Free energy of the spin-½ Heisenberg antiferromagnet in a field on the hyperkagome lattice at T = 5

The infinite hyperkagome lattice has sites A to F in each cell (x,y,z). The bonds are A–B(1,0,0), A–C, A–D, A–F(0,0,−1), B–C, B–E, B–F(−1,0,−1), C–D, C–E, D–E(0,−1,0), D–F, E–F(0,1,0) and their translates, where a bare letter means cell 0. Each site has Pauli matrices σ = (X, Y, Z), and H is the sum of σᵢ·σⱼ over bonds and −2 Zᵢ over sites. Bound f = −T ln tr e^(−H/T) per site.

Bounds are rounded outwards (lower ones down, upper ones up). Gaps and their scale Δ come from the printed numbers, and Δ is rounded up.

Cover the lattice with copies of a tile of N sites. The product of their Gibbs states gives Nf ≤ −T ln tr e^(−H_tile/T) + ⟨cut bonds⟩ (Gibbs–Bogoliubov). For a lower bound, put bonds related by H's symmetries in one class, and divide each coupling in the tile by the share of its class that the tiles keep. H is then the mean of that tiling's symmetric images, and as f is concave in H, Nf is at least the scaled tile's free energy.

The tile 1 = A, 2 = B, 3 = C, 4 = D, 5 = E, 6 = F has these levels, with Sᶻ = ΣZᵢ/2.
total spin 0: the characteristic polynomial has the factor E³ + 7E² − 5E − 43, and the levels are −9, −6.806, −5, −2.612, 2.419
total spin 1: −7.515, −7, −5, −4.445, −2.009, −1, −0.296, 2.129, 4.136
total spin 2: the characteristic polynomial has the factor E⁴ − 6E³ − 12E² + 70E + 43, and the levels are −3.214, −0.575, 1, 4.052, 5.737
total spin 3: 7
These are without the field, which adds −4 Sᶻ.
With them unrounded, the trace is e^(2.30) + e^(2.24) + e^(11/5) + 2e^(9/5) + e^(1.72) + … ≈ 128.79, and the cut bonds add 0.3960, so f ≤ −3.9824. Scaling 1–3, 2–3, 1–4, 3–4, 2–5, 3–5, 4–6 by 12/7 makes the trace e^(3.38) + e^(16/5) + e^(3.09) + e^(2.70) + e^(2.58) + … ≈ 234.83, so f ≥ −4.5491.

These are the bounds from the most compact tiles found, with times that leave out that search.
N | bonds kept | f ≥ | f ≤ | time
6 | 7 of 12 | −4.5491 | −3.9824 | 0.03 s
12 | 16 of 24 | −4.4405 | −4.0238 | 4 s

Now order the sites by z, then y, then x, then letter. Give each a shield, a few earlier sites, and let h be its bonds to earlier sites plus its field. By strong subadditivity, f is at least the mean over sites of ⟨h⟩ − T[S(site and shield) − S(shield)]. Each term alone is at least −T ln λmax(R), where R is e^(−h/T) traced over the site.
A has the earlier neighbour F(0,0,−1), and R has eigenvalues 2.128, 2.486. Its shield then grows by E(0,−1,0), A(−1,0,0), F(−1,0,−1).
B has the earlier neighbours A(−1,0,0), F(−1,0,−1), and R has eigenvalues 2.162, 2.189, 2.549, 2.929. Its shield then grows by A, E(0,−1,0).
C has the earlier neighbours B, A, and R has eigenvalues 2.162, 2.189, 2.549, 2.929. Its shield then grows by E(0,−1,0), F(0,1,−1).
D has the earlier neighbours C, A, E(0,−1,0), and R has eigenvalues 2.128 (×2), 2.345, 2.486 (×2), 2.714, 3.101, 3.510. Its shield then grows by F(−1,0,0).
E has the earlier neighbours C, B, and R has eigenvalues 2.162, 2.189, 2.549, 2.929. Its shield then grows by F(0,1,−1), F(−1,1,−1).
F has the earlier neighbours D, E(0,−1,0), and R has eigenvalues 2.162, 2.189, 2.549, 2.929. Its shield then grows by F(−1,0,0), F(−1,−1,0).
So −(5/6) ln(2.486 × 2.929 × 2.929 × 3.510 × 2.929 × 2.929) gives f ≥ −5.39. The Markov entropy decomposition instead minimizes that mean over density matrices that agree wherever their images under H's symmetries overlap, with shields grown to k sites. Its gap to the best tiling's f ≤ −4.0238 is given relative to Δ = 0.754, the most that the best lower bound lets f lie below −T ln 2.
k | unknown averages | f ≥ | gap/Δ | time
1 | 30 | −4.2545 | 31% | 0.5 s
2 | 36 | −4.2532 | 30% | 0.3 s
3 | 157 | −4.2205 | 26% | 0.9 s
4 | 686 | −4.2194 | 26% | 3 s

These are some uncertified averages in the density matrices that attain those bounds, with a dash where none of them holds the sites.
average | k = 1 | k = 2 | k = 4
⟨XX⟩ on A, B(1,0,0) | −0.179 | −0.179 | −0.171
⟨ZZ⟩ on A, B(1,0,0) | −0.140 | −0.139 | −0.131
⟨Z⟩ on A | 0.187 | 0.187 | 0.188
⟨ZZ⟩ on A, E(0,−1,0) | 0.134 | 0.056 | 0.059
⟨ZZ⟩ on F(0,0,−1), E(0,−1,0) | – | −0.043 | 0.031
⟨ZZ⟩ on B, A | 0.291 | 0.322 | 0.059

For comparison, the high-temperature series −T ln 2 − 5T⁻¹ + 8T⁻² − (37/6)T⁻³ is no bound. It is set beside the bounds on f here.
T | k = 3 ≥ | tiles ≤ | series
20 | −14.095 | −14.044 | −14.094
10 | −7.362 | −7.262 | −7.358
5 | −4.221 | −4.023 | −4.195
5/2 | −2.943 | −2.569 | −2.848
5/4 | −2.568 | −1.960 | −2.904